Free energy of the spin-½ Heisenberg ferromagnet on the trellis lattice at T = 6

The infinite trellis lattice has sites A and B in each cell (x,y). The bonds are A–A(1,0), A–B, A–B(−1,0), A–B(0,−1), B–B(1,0) and their translates, where a bare letter means cell 0. Each site has Pauli matrices σ = (X, Y, Z), and H is the sum of −σᵢ·σⱼ over bonds. Bound f = −T ln tr e^(−H/T) per site.

Bounds are rounded outwards (lower ones down, upper ones up). Gaps and their scale Δ come from the printed numbers, and Δ is rounded up.

Cover the lattice with copies of a tile of N sites. The product of their Gibbs states gives Nf ≤ −T ln tr e^(−H_tile/T) + ⟨cut bonds⟩ (Gibbs–Bogoliubov). For a lower bound, put bonds related by H's symmetries in one class, and divide each coupling in the tile by the share of its class that the tiles keep. H is then the mean of that tiling's symmetric images, and as f is concave in H, Nf is at least the scaled tile's free energy.

The tile 1 = A, 2 = B has these levels.
total spin 0: 3
total spin 1: −1
The trace is 3e^(1/6) + e^(−1/2) ≈ 4.1506, and the cut bonds average zero, so f ≤ −4.2697. It lacks a class of bond, and so gives no lower bound.

The tile 1 = B(−1,0), 2 = A, 3 = B, 4 = A(1,0), repeated by (2,0) and (0,1), has these levels.
total spin 0: 3, 7
total spin 1: −1, 3 (×2)
total spin 2: −5
The trace is 5e^(5/6) + 3e^(1/6) + 7e^(−1/2) + e^(−7/6) ≈ 19.606, so f ≤ −4.4637.

The tile 1 = A(−1,0), 2 = B(−1,0), 3 = A, 4 = B, 5 = A(1,0), 6 = B(1,0), repeated by (3,0) and (0,1), has these levels.
total spin 0: the characteristic polynomial has the factor E⁴ − 20E³ + 110E² − 68E − 519, and the levels are −1.666, 4.651, 6.180, 7, 10.835
total spin 1: −4.013, 3 − 2√3, −0.216, 2.215, 3, 5.408, 3 + 2√3, 6.586, 8.021
total spin 2: the characteristic polynomial has the factor E³ + 7E² − E − 23, and the levels are −6.627, −3, −2.059, 1, 1.686
total spin 3: −9
With them unrounded, the trace is 7e^(3/2) + 5e^(1.10) + 3e^(0.67) + 5e^(1/2) + 5e^(0.34) + … ≈ 92.50, so f ≤ −4.5272.

These are the bounds from the most compact tiles found, with times that leave out that search.
N | bonds kept | f ≥ | f ≤ | time
2 | 1 of 5 | – | −4.2697 | <0.01 s
4 | 5 of 10 | – | −4.4637 | <0.01 s
6 | 9 of 15 | – | −4.5272 | 0.01 s
8 | 13 of 20 | – | −4.5589 | 0.02 s
10 | 17 of 25 | −4.9927 | −4.5654 | 0.2 s
12 | 21 of 30 | −4.9759 | −4.5796 | 2 s

Now order the sites by y, then x, then letter. Give each a shield, a few earlier sites, and let h be its bonds to earlier sites. By strong subadditivity, f is at least the mean over sites of ⟨h⟩ − T[S(site and shield) − S(shield)]. Each term alone is at least −T ln λmax(R), where R is e^(−h/T) traced over the site.
A has the earlier neighbours B(−1,0), A(−1,0), B(0,−1), and R has eigenvalues 2.075 (×4), 2.387 (×4). Its shield then grows by B(1,−1), B(2,−1), B(3,−1).
B has the earlier neighbours A, B(−1,0), and R has eigenvalues 2.000, 2.203 (×3). Its shield then grows by B(1,−1), B(2,−1), B(3,−1), B(−2,0).
So −3 ln(2.387 × 2.203) gives f ≥ −4.98. The Markov entropy decomposition instead minimizes that mean over density matrices that agree wherever their images under H's symmetries overlap, with shields grown to k sites. Its gap to the best tiling's f ≤ −4.5796 is given relative to Δ = 0.616, the most that the best lower bound lets f lie below −T ln 2.
k | unknown averages | f ≥ | gap/Δ | time
2 | 9 | −4.8930 | 51% | 0.1 s
3 | 14 | −4.8344 | 41% | 0.1 s
4 | 44 | −4.7809 | 33% | 0.1 s
5 | 169 | −4.7770 | 32% | 0.8 s
6 | 685 | −4.7746 | 32% | 8 s

These are some uncertified averages in the density matrices that attain those bounds, with a dash where none of them holds the sites.
average | k = 2 | k = 3 | k = 6
⟨XX⟩ on A, A(1,0) | 0.178 | 0.178 | 0.158
⟨XX⟩ on A, B | 0.193 | 0.173 | 0.172
⟨XX⟩ on A, B(0,−1) | 0.201 | 0.178 | 0.139
⟨ZZ⟩ on B(−1,0), B(0,−1) | 0.306 | 0.131 | 0.036
⟨ZZ⟩ on A(−1,0), B(0,−1) | 0.290 | 0.312 | 0.052
⟨ZZ⟩ on B(−1,0), B(1,−1) | – | 0.191 | 0.016

For comparison, the high-temperature series −T ln 2 − (15/4)T⁻¹ − (1/2)T⁻² + (73/8)T⁻³ is no bound. It is set beside the bounds on f here.
T | k = 5 ≥ | tiles ≤ | series
24 | −16.793 | −16.744 | −16.792
12 | −8.632 | −8.535 | −8.628
6 | −4.777 | −4.579 | −4.756
3 | −3.216 | −2.826 | −3.047
3/2 | −2.758 | −2.158 | −1.058